Weighted cluster bounds for the spinless t–V model on the chain at n = 1/4

Spinless fermions move on an infinite one-dimensional lattice. The bonds are j–(j+1). Each site has two bonds.

  H = Σ_bonds [−t T_ij + V n_i n_j],

with T_ij = c†_i c_j + h.c. and n_i = c†_i c_i. Here t = 1 and V = 3. There are n = 1/4 fermions per site, and e is the ground-state energy per site. How well do clusters of 2 to 14 sites bound e from below?

Bounds are rounded outwards (lower ones down, upper ones up), and a tiny safety margin can shift even round values. Unless stated otherwise, gaps and percentages come from the printed numbers.

Single bonds. First write H as a sum of two-site operators h.
  1 per cell: h = −T_12 + 3 n_1 n_2. With N = 0 to 2 fermions the lowest levels are 0, −1 and 3.
A bond holds N = 1/2 on average, and the cheapest mixture has N = 0 and 1, with weights 1/2 and 1/2, so e ≥ 1/2 × (0) + 1/2 × (−1) = −0.5000.

Upper bounds come from trial states. Uncorrelated sites, filled at random, have energy 0.1875. A Hartree–Fock state in a quadrupled cell (densities that differ by up to 0.22 on equivalent sites) gives e ≤ −0.41761. Matrix-product states of bond dimension 16, 40 and 100 give e ≤ −0.43139, −0.43144 and −0.43145. A gap is the distance from a lower bound to −0.43145, relative to the energy 0.1875 + 0.43145 = 0.61895 gained over the uncorrelated sites.

Anderson's clusters. Averaging a ground state over the lattice's symmetries keeps its energy and gives equivalent terms equal means. So if a cluster operator h has the same total coefficient, for each type of term, as one cell of H − μ Σ n_i, then e − 0.25μ = ⟨h⟩, which is at least the lowest level λ of h over all sectors of particle number. Each bound has its own best μ, and a cluster's means refer to a mixture of the lowest states of h with the right density. The table gives the lower bound on e when each total is shared equally, and when the shares are optimized.
row | sites | bonds | largest sector | equal weights | optimized | gap | seconds
(a) | 0 1 2 | 2 | 3 | −0.53034 | −0.50001 | 11% | <0.1
(b) | 0 1 2 3 | 3 | 6 | −0.53935 | −0.50001 | 11% | <0.1
(c) | 0 1 2 3 4 | 4 | 10 | −0.47792 | −0.46158 | 4.9% | <0.1
(d) | 0 1 2 3 4 5 | 5 | 20 | −0.46713 | −0.45041 | 3.1% | <0.1
(e) | 0 1 2 3 4 5 6 | 6 | 35 | −0.46962 | −0.44767 | 2.6% | <0.1
(f) | 0 1 2 3 4 5 6 7 | 7 | 70 | −0.47519 | −0.44757 | 2.6% | 0.2
(g) | 0 1 2 3 4 5 6 7 8 | 8 | 126 | −0.45954 | −0.44200 | 1.7% | 0.2
(h) | 0 1 2 3 4 5 6 7 8 9 | 9 | 252 | −0.45514 | −0.43940 | 1.3% | 0.3
(i) | 0 1 2 3 4 5 6 7 8 9 10 11 | 11 | 924 | −0.45862 | −0.43855 | 1.1% | 1
(j) | 0 1 2 3 4 5 6 7 8 9 10 11 12 13 | 13 | 3432 | −0.44917 | −0.43579 | 0.70% | 4
With equal weights (b), (e), (f) and (i) each lose to some smaller cluster. Optimized, (e) with 7 sites beats every equal-weight row.

Number the sites as listed, from 1. Row (c) has bonds 12 23 34 45. Its optimized weights, at μ = −1.09, round to
  h = −0.38(T_12 + T_45)/2 − 0.62(T_23 + T_34)/2 + 1.13(n_1 n_2 + n_4 n_5)/2 + 1.87(n_2 n_3 + n_3 n_4)/2 + 0.13(n_1 + n_5)/2 + 0.58(n_2 + n_4)/2 + 0.38 n_3.
With 0, 1, 2, … fermions the lowest levels are about 0.00, −0.189, −0.188, 0.19, 1.57, 4.09. The proved minimum gives e ≥ −0.18943 − 1.09 × 0.25 = −0.46193. A separate certificate, not shown, has less rounded coefficients, and its own minimum over all particle numbers gives −0.46158.

Row (d) has bonds 12 23 34 45 56. Its optimized weights, at μ = −1.21, round to
  h = −0.23(T_12 + T_56)/2 − 0.48(T_23 + T_45)/2 − 0.29 T_34 + 0.82(n_1 n_2 + n_5 n_6)/2 + 1.36(n_2 n_3 + n_4 n_5)/2 + 0.82 n_3 n_4 + 0.11(n_1 + n_6)/2 + 0.43(n_2 + n_5)/2 + 0.67(n_3 + n_4)/2.
The levels are about 0.00, −0.148, −0.148, 0.005, 0.68, 2.02, 4.21. The proved minimum gives e ≥ −0.14821 − 1.21 × 0.25 = −0.45071. A separate certificate with less rounded coefficients gives −0.45041.

Row (g) has bonds 12 23 34 45 56 67 78 89. In its certificate, at μ = −1.09, h is the sum over rows of the coefficient times the average of the operators.
operators | equal share | mean at equal shares (uncertified) | optimized coefficient, rounded
T_ij, total −1:
  T_12, T_89 | 1/4 | 0.44 | −0.08
  T_23, T_78 | 1/4 | 0.59 | −0.19
  T_34, T_67 | 1/4 | 0.46 | −0.32
  T_45, T_56 | 1/4 | 0.38 | −0.41
n_i n_j, total 3:
  n_1 n_2, n_8 n_9 | 1/4 | 0.0002 | 0.28
  n_2 n_3, n_7 n_8 | 1/4 | 0.002 | 0.61
  n_3 n_4, n_6 n_7 | 1/4 | 0.004 | 0.95
  n_4 n_5, n_5 n_6 | 1/4 | 0.004 | 1.16
n_i, total 1.09:
  n_1, n_9 | 2/9 | 0.16 | 0.02
  n_2, n_8 | 2/9 | 0.33 | 0.14
  n_3, n_7 | 2/9 | 0.30 | 0.28
  n_4, n_6 | 2/9 | 0.23 | 0.42
  n_5 | 1/9 | 0.22 | 0.23
The levels are about 0.00, −0.134, −0.170, −0.169, −0.11, 0.12, 0.54, 1.29, 2.45, 4.09. The proved minimum gives e ≥ −0.16967 − 1.09 × 0.25 = −0.44217. A separate certificate with less rounded coefficients gives −0.44200. Equal weights let ⟨T_23⟩ exceed ⟨T_45⟩ by 0.21, and the optimum brings both to about 0.45.

Reweighting (g) gains 0.01754, or 62% of its gap at equal weights. By the unrounded bounds of separate runs, reweighting only n_i gives 59% of that gain, only T_ij gives 38% and only n_i n_j gives 12%. Reweighting all but n_i gives 54%, all but T_ij gives 68% and all but n_i n_j gives 95%.

The gap 0.01055 of (g) splits among the terms of H by the difference of their uncertified means:
term | coefficient per site | mean in the bound | in the best trial state | part of the gap
T_ij | −1 | 0.44996 | 0.44097 | 0.0090
n_i n_j | 3 | 0.00265 | 0.00317 | 0.0016

Result: −0.43579 ≤ e ≤ −0.43145, a gap of 0.70%. The lower bound comes from row (j), by a separate certificate that is not shown. The best mean-field energy found, −0.41761, is too high by 0.01384 to 0.01818.